Counting the levels of NC¹²⁺ under −50/9 at R = 0.6

An electron in ℝ³ has H = −½Δ − 7/r_A − 6/r_B in atomic units, with A and B fixed 0.6 apart. How many states, not counting spin, lie below E = −50/9?

Intervals for energies are rounded outwards (lower ends down, upper ends up). The percentage comes from the printed numbers.

The united atom, of charge 13, has n < 39/10 there, or 1 + 4 + 9 = 14 states. The classical phase space holds 18.6. None of this is a proof.

With ξ = (r_A+r_B)/0.6, η = (r_B−r_A)/0.6 and axial angular momentum ±m, 2r_Ar_B(H + 50/9) splits into
X = −∂(ξ²−1)∂ + m²/(ξ²−1) + (ξ²−1) − 7.8ξ and Y = −∂(1−η²)∂ + m²/(1−η²) + (1−η²) − 0.6η.
Its positive prefactor keeps the number of negative directions, so each pair of eigenvalues with αᵢ + βⱼ < 0 is one level under −50/9, whose united-atom name has l = j+m and n = i+l+1. On Laguerre and Legendre series X and Y are diagonal plus squares. Dropping all squares gives αᵢ ≥ 2(2i+m+1) − m²/4 − 19.11 and βⱼ ≥ l(l+1) − 0.6. Keeping the squares among the first N and L coefficients raises these floors, and setting the other coefficients to zero gives ceilings. That brackets the number of levels at each m:
N | L | m=0 | m=1 | m=2 | m≥3 | states | time
0 | 0 | 0–14 | 0–8 | 0–4 | 0–1 | 0–40 | 3 ms
2 | 3 | 5–13 | 3–8 | 1–2 | 0 | 13–33 | 8 ms
3 | 5 | 7–11 | 3–4 | 1 | 0 | 15–21 | 7 ms
4 | 7 | 8–9 | 3 | 1 | 0 | 16–17 | 10 ms
5 | 9 | 8 | 3 | 1 | 0 | 16 | 20 ms

Here are the eigenvalues, each certified to a unit in its last place, and the last β with which each α has a negative sum. All of them grow with m, so the first empty m ends the list.
m = 0: α = −12.54, −7.46, −2.41, 4.80, …; β = 0.58, 2.44, 6.49, 12.50, 20.50, …. −12.54 pairs up to 12.50 (1sσ to 4fσ); −7.46 pairs up to 6.49 (2sσ to 4dσ); −2.41 pairs up to 0.58 (3sσ).
m = 1: α = −12.34, −6.19, 0.45, …; β = 2.78, 6.57, 12.54, …. −12.34 pairs up to 6.57 (2pπ, 3dπ); −6.19 pairs up to 2.78 (3pπ).
m = 2: α = −11.9, −4.7, …; β = 6.8, 12.7, …. −11.9 pairs up to 6.8 (3dδ).
m = 3: α = −11.2, …; β = 12.9, …. No sum is negative.
That makes exactly 8 + 2×(3 + 1) = 16 states.

Compared with the united atom, 4dσ and 4fσ have sunk below −50/9. As 16 > 14, merging the nuclei, which does bound the ground state from below, fails for excited ones. The last level in is 4fσ, in [−5.577, −5.576], and the first out is 4pσ, in [−5.542, −5.541]. Phase space was 16% too high.

At R = 1.2, X's last terms become 4(ξ²−1) − 15.6ξ, and Y's 4(1−η²) − 1.2η.
m = 0: α = −16.2, −10.2, −1.1, …; β = 2.0, 3.9, 8.1, 14.0, 22.0, …. −16.2 pairs up to 14.0 (1sσ to 4fσ); −10.2 pairs up to 8.1 (2sσ to 4dσ).
m = 1: α = −14.9, −6.6, 4.0, …; β = 5.0, 8.3, 14.2, 22.1, …. −14.9 pairs up to 14.2 (2pπ to 4fπ); −6.6 pairs up to 5.0 (3pπ).
m = 2: α = −13.2, −3.1, …; β = 9.4, 14.6, …. −13.2 pairs up to 9.4 (3dδ).
m = 3: α = −11.1, …; β = 15.5, …. No sum is negative.
That makes exactly 7 + 2×(4 + 1) = 17 states. From R = 0.6, the list gains 4fπ but loses 3sσ.

At R = 2.4, X's last terms become 16(ξ²−1) − 31.2ξ, and Y's 16(1−η²) − 2.4η.
m = 0: α = −26.8, −14.1, 2.8, …; β = 4.9, 8.9, 15.9, 20.5, 28.4, …. −26.8 pairs up to 20.5 (1sσ to 4fσ); −14.1 pairs up to 8.9 (2sσ, 3pσ).
m = 1: α = −21.8, −6.6, …; β = 11.9, 15.2, 21.3, 28.7, …. −21.8 pairs up to 21.3 (2pπ to 4fπ).
m = 2: α = −16.4, …; β = 18.6, …. No sum is negative.
That makes exactly 6 + 2×(3) = 12 states. From R = 0.6, the list gains 4fπ but loses 3dδ, 3pπ, 3sσ and 4dσ.